Replacing the long-range repulsion in a 13-dot piece of the square lattice by a short-range lower bound

The dots, with one orbital each, lie on a square grid:

 1   2
 3   4   5   6   7
     8   9  10  11
        12  13

The 17 nearest-neighbour bonds are 1–2, 3–4–5–6–7, 8–9–10–11, 12–13, 1–3, 2–4, 4–8, 5–9, 6–10, 7–11, 9–12 and 10–13. The Hamiltonian is H = −t Σ hᵢⱼ + U Σ nᵢ↑nᵢ↓ + Σ Vᵢⱼnᵢnⱼ, where hᵢⱼ = Σσ (c†ᵢσ cⱼσ + h.c.) hops along a bond. Here t = 1 and U = 6, so energies are in units of t. The last sum has each pair of dots once. At r spacings apart, Vᵢⱼ is 1.6/r rounded to 0.01.

E₀ is the lowest energy of this finite extended Hubbard model with three electrons. How much of the repulsion can a short-range model keep, while staying below it as an operator?

Bounds are rounded outwards (lower ones down, upper ones up), and the uniform repulsion W is rounded down. Errors come from the printed numbers.

Up to one-body terms the repulsion is ½Σᵢⱼ Vᵢⱼnᵢnⱼ, with Vᵢᵢ = U. Some of its rows are:
dot 1: 6.00, 1.60, 1.60, 1.13, 0.72, 0.51, 0.39, 0.72, 0.57, 0.44, 0.36, 0.44, 0.38
dot 2: 1.60, 6.00, 1.13, 1.60, 1.13, 0.72, 0.51, 0.80, 0.72, 0.57, 0.44, 0.51, 0.44
dot 3: 1.60, 1.13, 6.00, 1.60, 0.80, 0.53, 0.40, 1.13, 0.72, 0.51, 0.39, 0.57, 0.44
dot 4: 1.13, 1.60, 1.60, 6.00, 1.60, 0.80, 0.53, 1.60, 1.13, 0.72, 0.51, 0.72, 0.57
dot 5: 0.72, 1.13, 0.80, 1.60, 6.00, 1.60, 0.80, 1.13, 1.60, 1.13, 0.72, 0.80, 0.72
dot 6: 0.51, 0.72, 0.53, 0.80, 1.60, 6.00, 1.60, 0.72, 1.13, 1.60, 1.13, 0.72, 0.80

Put xᵢ = nᵢ − ρᵢ, with ρ = (0.29, 0.22, 0.24, 0.27, 0.19, 0.26, 0.21, 0.11, 0.3, 0.35, 0.21, 0.17, 0.18) rounded from the density of H's numerical ground state, so that Σxᵢ = 0; all eigenvalues below are on such neutral vectors. If V − W is positive semidefinite on them, dropping ½x·(V − W)x can only lower the energy. This is Onsager's argument, and it leaves the repulsion W and a one-body potential. The simpler model's ground state, tried in the full H, also gives an upper bound. A uniform on-site W can be as large as V's least eigenvalue, 3.658, whose charge pattern is (0.04, −0.06, −0.07, 0.29, −0.40, 0.39, −0.19, −0.20, 0.46, −0.46, 0.19, −0.17, 0.18). With W = 3.65, the dropped term's mean in H's numerical ground state is spread over V's eigenvectors as follows.

eigenvalue v | ⟨x²⟩ along it | ½(v − 3.65)⟨x²⟩
3.658 | 0.2550 | 0.001
3.856 | 0.2477 | 0.026
4.047 | 0.2183 | 0.043
4.164 | 0.2218 | 0.057
4.288 | 0.1898 | 0.061
4.565 | 0.2330 | 0.107
4.764 | 0.2242 | 0.125
4.782 | 0.2256 | 0.128
5.223 | 0.1794 | 0.141
6.072 | 0.1579 | 0.191
6.812 | 0.1288 | 0.204
8.717 | 0.0502 | 0.127

A small semidefinite program then chooses, for each of three ranges, a W that is positive semidefinite on neutral vectors and makes that mean nearly least, and V − W ⪰ 0 is checked exactly after rounding. The longest-ranged W is not shown. The table has each entry where some W isn't 0.

dot or pair | V | W on-site | W up to one bond
1 | 6.00 | 3.73 | 4.93
2 | 6.00 | 4.22 | 4.30
3 | 6.00 | 4.29 | 4.97
4 | 6.00 | 3.32 | 4.48
5 | 6.00 | 3.79 | 4.55
6 | 6.00 | 3.52 | 4.47
7 | 6.00 | 3.96 | 5.06
8 | 6.00 | 4.40 | 3.66
9 | 6.00 | 3.32 | 4.31
10 | 6.00 | 3.38 | 4.24
11 | 6.00 | 4.13 | 4.68
12 | 6.00 | 4.09 | 4.91
13 | 6.00 | 4.13 | 4.39
1–2 | 1.60 | 0 | 0.35
1–3 | 1.60 | 0 | 0.65
2–4 | 1.60 | 0 | 0.23
3–4 | 1.60 | 0 | 0.42
4–5 | 1.60 | 0 | 0.44
4–8 | 1.60 | 0 | 0.24
5–6 | 1.60 | 0 | 0.41
5–9 | 1.60 | 0 | 0.33
6–7 | 1.60 | 0 | 0.47
6–10 | 1.60 | 0 | 0.20
7–11 | 1.60 | 0 | 0.62
8–9 | 1.60 | 0 | 0.22
9–10 | 1.60 | 0 | 0.22
9–12 | 1.60 | 0 | 0.46
10–11 | 1.60 | 0 | 0.25
10–13 | 1.60 | 0 | 0.13
12–13 | 1.60 | 0 | 0.47

Each interacting model's energy is certified by Cholesky factorization in every spin sector, in about 0.1 s. The best determinant found gives −4.688, which is 0.294 above the last row's upper bound. Errors are measured from that bound, as shares of this correlation energy.

W | largest eigenvalue of V − W | dropped term's mean in H's state | Σ⟨nᵢ↑nᵢ↓⟩ in the simpler model | E₀ ≥ | E₀ ≤ | lower bound's error
none (Hartree) | 8.72 | 5.465 | 0.15 | −10.778 | −4.376 | 1971%
uniform on-site | 5.07 | 1.211 | 0.05 | −6.251 | −4.906 | 432%
on-site | 4.86 | 1.028 | 0.06 | −6.065 | −4.913 | 368%
up to one bond | 3.38 | 0.402 | 0.04 | −5.418 | −4.940 | 148%
up to two bonds | 1.61 | 0.141 | 0.04 | −5.126 | −4.978 | 49%
all of V | 0.00 | 0.000 | 0.04 | −4.983 | −4.982 | –

Cutting V off in the fluctuations x, while keeping the one-body potential, isn't safe. Taking U alone or U and the bonds' Vᵢⱼ as W leaves least eigenvalues of −2.34 and −2.03 in V − W, and gives energies of about −3.487 and −4.521, both above E₀.